Order of two Bloch levels at A in a tetragonal lattice with space group P4₂/mnm

A particle in the infinite continuum has H = −∇² + V, with

V = −C₁ − 2.5 C₂
C₁ = cos x cos z + cos y cos z
C₂ = sin x sin y cos z

The coordinates are the phases bᵢ·r of the cell's reciprocal basis, so ∇² = ∂x² + ∂y² + 1.5∂z², with energies in units of ħ²b₁²/2m. Reciprocal vectors G = (h, j, l) have integer entries, and |G|² = h² + j² + 1.5l².

At Bloch vector k = (1/2, 1/2, 1/2), sector A is even under (x, y, z) → (−x + π, y + π, z + π) and (−y + π, x + π, −z + π). Sector B is odd under (x + π, −y + π, z + π) and (−y + π, x + π, −z + π). Bound their lowest levels, E_A and E_B, and Δ = E_B − E_A.

Bounds are rounded outwards (lower ones down, upper ones up), and each term in a sum's upper bound is rounded up. Percentages and bounds on Δ come from the printed numbers.

Term by term V ≥ −(1×2 + 2.5×1) = −4.5, and subdividing the cell proves V ≥ v = −2.91.

Sector A has symmetrized waves of kinetic energy 0.875, 2.875, 2.875, …, of which eight are needed.

function | kinetic energy t | mean square
f₁ = sin(x/2 + y/2) cos(z/2) − sin(x/2 − y/2) sin(z/2) | 0.875 | 1/2
f₂ = sin(3x/2 + y/2) sin(z/2) − sin(3x/2 − y/2) cos(z/2) − sin(x/2 + 3y/2) sin(z/2) + sin(x/2 − 3y/2) cos(z/2) | 2.875 | 1
f₃ = sin(3x/2 + y/2) cos(z/2) + sin(3x/2 − y/2) sin(z/2) + sin(x/2 + 3y/2) cos(z/2) + sin(x/2 − 3y/2) sin(z/2) | 2.875 | 1
f₄ = sin(x/2 + y/2) cos(3z/2) + sin(x/2 − y/2) sin(3z/2) | 3.875 | 1/2
f₅ = sin(3x/2 + 3y/2) cos(z/2) − sin(3x/2 − 3y/2) sin(z/2) | 4.875 | 1/2
f₆ = sin(3x/2 + y/2) sin(3z/2) + sin(3x/2 − y/2) cos(3z/2) − sin(x/2 + 3y/2) sin(3z/2) − sin(x/2 − 3y/2) cos(3z/2) | 5.875 | 1
f₇ = sin(3x/2 + y/2) cos(3z/2) − sin(3x/2 − y/2) sin(3z/2) + sin(x/2 + 3y/2) cos(3z/2) − sin(x/2 − 3y/2) sin(3z/2) | 5.875 | 1
f₈ = sin(3x/2 + 3y/2) cos(3z/2) + sin(3x/2 − 3y/2) sin(3z/2) | 7.875 | 1/2

C₁f₁ = (1/4) f₃ + (1/4) f₇
C₂f₁ = (1/8) f₁ − (1/8) f₂ + (1/8) f₄ − (1/8) f₅ + (1/8) f₆ − (1/8) f₈
Vf₁ = −0.3125 f₁ + 0.3125 f₂ − 0.25 f₃ − 0.3125 f₄ + 0.3125 f₅ − 0.3125 f₆ − 0.25 f₇ + 0.3125 f₈

So f₁ has energy θ = 0.875 − 0.3125 = 0.5625, and squared couplings (after normalization) w₂ = 0.3125²×2 = 0.1953125, w₃ = 0.25²×2 = 0.125, w₄ = 0.3125² = 25/256, w₅ = 0.3125² = 25/256, w₆ = 0.3125²×2 = 0.1953125, w₇ = 0.25²×2 = 0.125 and w₈ = 0.3125² = 25/256. W = V − v is nonnegative with mean 2.5975 in f₁, so Cauchy–Schwarz gives W ≥ |Wf₁⟩⟨Wf₁|/⟨f₁, Wf₁⟩ (Aronszajn). This rank-one term lifts the lowest level of −∇² + v from −2.035 to at least E, for any E between that and the next level, −0.035, at which Σ w/(t + v − E) ≤ 2.5975²/(E + 2.035) − 2.5975. At E = −0.33 the left side is 0.3203125/0.295 + (25/256)/1.295 + (25/256)/2.295 + 0.3203125/3.295 + (25/256)/5.295 ≤ 1.086 + 0.076 + 0.043 + 0.098 + 0.019 = 1.322 and the right is at least 1.359, so E_A ≥ −0.33. V averages −0.3125 in f₂, so f₁ + u f₂ has energy (0.5625 + 1.25 u + 5.125 u²)/(1 + 2 u²), and u = −0.15 gives E_A ≤ 0.47.

Sector B starts at t = 0.875, 2.875, 2.875, …, of which eight are needed.

function | t | mean square
g₁ = sin(x/2 + y/2) sin(z/2) + sin(x/2 − y/2) cos(z/2) | 0.875 | 1/2
g₂ = sin(3x/2 + y/2) sin(z/2) − sin(3x/2 − y/2) cos(z/2) + sin(x/2 + 3y/2) sin(z/2) − sin(x/2 − 3y/2) cos(z/2) | 2.875 | 1
g₃ = sin(3x/2 + y/2) cos(z/2) + sin(3x/2 − y/2) sin(z/2) − sin(x/2 + 3y/2) cos(z/2) − sin(x/2 − 3y/2) sin(z/2) | 2.875 | 1
g₄ = sin(x/2 + y/2) sin(3z/2) − sin(x/2 − y/2) cos(3z/2) | 3.875 | 1/2
g₅ = sin(3x/2 + 3y/2) sin(z/2) + sin(3x/2 − 3y/2) cos(z/2) | 4.875 | 1/2
g₆ = sin(3x/2 + y/2) sin(3z/2) + sin(3x/2 − y/2) cos(3z/2) + sin(x/2 + 3y/2) sin(3z/2) + sin(x/2 − 3y/2) cos(3z/2) | 5.875 | 1
g₇ = sin(3x/2 + y/2) cos(3z/2) − sin(3x/2 − y/2) sin(3z/2) − sin(x/2 + 3y/2) cos(3z/2) + sin(x/2 − 3y/2) sin(3z/2) | 5.875 | 1
g₈ = sin(3x/2 + 3y/2) sin(3z/2) − sin(3x/2 − 3y/2) cos(3z/2) | 7.875 | 1/2

C₁g₁ = −(1/4) g₂ + (1/4) g₆
C₂g₁ = −(1/8) g₁ − (1/8) g₃ + (1/8) g₄ + (1/8) g₅ − (1/8) g₇ − (1/8) g₈
Vg₁ = 0.3125 g₁ + 0.25 g₂ + 0.3125 g₃ − 0.3125 g₄ − 0.3125 g₅ − 0.25 g₆ + 0.3125 g₇ + 0.3125 g₈

Here θ = 0.875 + 0.3125 = 1.1875, and w₂ = 0.25²×2 = 0.125, w₃ = 0.3125²×2 = 0.1953125, w₄ = 0.3125² = 25/256, w₅ = 0.3125² = 25/256, w₆ = 0.25²×2 = 0.125, w₇ = 0.3125²×2 = 0.1953125 and w₈ = 0.3125² = 25/256. Now W has mean 3.2225, and E = −0.19 lies between −2.035 and −0.035. The sum is 0.3203125/0.155 + (25/256)/1.155 + (25/256)/2.155 + 0.3203125/3.155 + (25/256)/5.155 ≤ 2.067 + 0.085 + 0.046 + 0.102 + 0.019 = 2.319, against 3.2225²/1.845 − 3.2225 ≥ 2.405, so E_B ≥ −0.19. V averages 0.3125 in g₃, so g₁ + u g₃ has energy (1.1875 + 1.25 u + 6.375 u²)/(1 + 2 u²), and u = −0.15 gives E_B ≤ 1.10.

So far −0.66 ≤ Δ ≤ 1.43, which leaves the order open. Now let P project on a sector's n functions of least kinetic energy, listed above or not. Ritz's upper bound ignores the rest. Schur's lower bound keeps the couplings to them, but lowers V to −2.91 among them. Aronszajn's lowers W = V + 2.91 ≥ 0 to WP(PWP)⁻¹PW, and also bounds the second level, which Temple's inequality needs.

sector | n | Ritz (upper) | Schur | Aronszajn | Temple | (upper − best lower)/splitting | time
A | 1 | 0.57 | −0.45 | −0.33 | no bound | 123% | 5 ms
A | 3 | 0.40 | −0.06 | 0.04 | −0.75 | 49% | 4 ms
A | 7 | 0.234 | 0.201 | 0.204 | 0.142 | 4.1% | 4 ms
A | 19 | 0.21242 | 0.21173 | 0.21175 | 0.20794 | 0.092% | 5 ms
A | 46 | 0.2118519 | 0.2118451 | 0.2118452 | 0.2117752 | 0.00092% | 8 ms
B | 1 | 1.19 | −0.30 | −0.19 | no bound | 188% | 4 ms
B | 3 | 1.06 | 0.64 | 0.71 | no bound | 48% | 4 ms
B | 7 | 0.971 | 0.926 | 0.929 | 0.865 | 5.7% | 4 ms
B | 19 | 0.94469 | 0.94382 | 0.94385 | 0.93956 | 0.11% | 5 ms
B | 46 | 0.9439887 | 0.9439850 | 0.9439850 | 0.9439470 | 0.00051% | 8 ms

Hence 0.7321331 ≤ Δ ≤ 0.7321435, and A is lower. Among all the levels at this k (uncertified), E_A is shared by bands 3 and 4 and E_B is shared by bands 5 and 6.

First-order perturbation theory gives Δ = 0.625. Second order gives 0.5625 − 0.3203125/2 − (25/256)/3 − (25/256)/4 − 0.3203125/5 − (25/256)/7 ≈ 0.26736 for A, which is provably too high, by about 7.6% of |Δ|. For B it gives 1.1875 − 0.3203125/2 − (25/256)/3 − (25/256)/4 − 0.3203125/5 − (25/256)/7 ≈ 0.89236, which is provably too low, by about 7.1% of |Δ|.

Against E_B ≈ 0.9440, at n = 7 the Ritz value, 0.9709, is 0.0269 too high and the Schur bound, 0.9269, is 0.0171 too low. The omitted part of the state has mean kinetic energy 8.1 and mean potential −0.4 (uncertified), where the bound assumes −2.91. Giving every omitted function the least of their kinetic energies, 6.875, makes the Schur bound 0.9078, which multiplies its error by 2.1. Using the floor −4.5 instead makes the Schur bound 0.8973, which multiplies its error by 2.7.